Bosons with frustrated hopping on the face-centred cubic lattice at filling 1

Each site of the infinite face-centred cubic lattice holds any number of bosons, n = b†b. A site has 12 neighbours.
H = Σ_⟨ij⟩ K_ij + Σ u_i, with K_ij = b_i†b_j + h.c. and u = 8n(n − 1).
Bound e, the lowest energy per site at mean density ⟨n⟩ = 1.

Bounds and percentage ranges are rounded outwards (lower ends down, upper ends up). Gaps and other percentages come from the printed numbers.

Anderson's bound writes H as a sum of overlapping cluster Hamiltonians h, each at least its lowest level. Single bonds need no chemical potential here. Each h conserves N = Σ n, so small N can be diagonalized (levels at or near the minimum are rounded down, to certified floors). For the tail of large N, h is bounded by a sum of one-site floors, since ±K_ij ≤ n_i + n_j.
A bond has h = K₁₂ + (1/12)(u₁ + u₂). On |0, 2⟩, |1, 1⟩, |2, 0⟩ it is [4/3, √2, 0; √2, 0, √2; 0, √2, 4/3]. For N = 0…3 the lowest levels are 0, −1, −1.4416, −1.239. For whole n the floor is (2/3)n² − (5/3)n ≥ 0.6n − 28/15 on each end, so h ≥ 0.6N − 56/15, which is at least −1.3334 from N = 4 on. So e ≥ 6 × (−1.4416) ≥ −8.650.

Trial states bound e from above. The best Gutzwiller product of one-site states that was found has probabilities P(0), P(1), … ≈ 0.090, 0.821, 0.088, 0.001, <0.001, … with |⟨b⟩| = 0.67; its phases are optimized over a 2-site cell. From its unrounded amplitudes, on-site energy 1.466 and hopping −1.797 give e ≤ −0.331. Products of clusters of 2 sites, holding 1/12 of the bonds, give −0.378. Those of 3 and 1 sites, holding 1/8 of the bonds, give −0.392. Those of 4 sites, holding 1/4 of the bonds, give −0.446.

In the table, a cluster's bonds first have equal weights within a class, each with its share of its ends. Then each u, n and bond gets its own weight. The chemical potential is optimized for every entry. Sectors up to the listed N are certified one by one. A 4-clique is four mutually bonded sites, and also counts as two triangles on one bond. Gaps from the reweighted bounds to −0.446 are relative to T = 1.74, the size of the hopping energy in the cluster product.
clusters | sites | N ≤ | states in the largest sector | e ≥ (equal) | e ≥ (reweighted) | gap | seconds
bonds | 2 | 24 | 25 | −8.650 | −8.650 | 471% | 0.08
pairs of adjacent bonds | 3 | 7 | 36 | −7.860 | −7.816 | 424% | 0.1
triangles | 3 | 7 | 36 | −3.523 | −3.523 | 177% | 0.04
4-cliques | 4 | 10 | 286 | −2.299 | −2.299 | 106% | 0.2
two triangles on one bond | 4, 4, 4 | 10 | 286 | −3.291 | −2.303 | 107% | 2

At the optimum the 4-site cluster has N = 4, and P(n) ≈ 0.056, 0.889, 0.054, 0.001, <0.001, …, against 0.080, 0.841, 0.078, 0.001, <0.001, … in the cluster product. Thus −2.299 ≤ e ≤ −0.446, and the Gutzwiller bound is too high by 6.6% to 114% of T.

With the hopping scaled by s, using reweighted 4-cliques:
s | e ≥ | Gutzwiller e ≤ | its largest |⟨b⟩|
1/4 | −0.268 | 0.000 | 0
1/2 | −0.829 | 0.000 | 0
3/4 | −1.525 | −0.017 | 0.37
5/4 | −3.124 | −0.865 | 0.78
3/2 | −3.985 | −1.519 | 0.83
2 | −5.776 | −3.023 | 0.89
As e is concave in s, the true hopping energy at s = 1 is at least (−5.776 + 0.446)/1 = −5.33 and at most (−0.446 + 0.268)/0.75 < −0.237.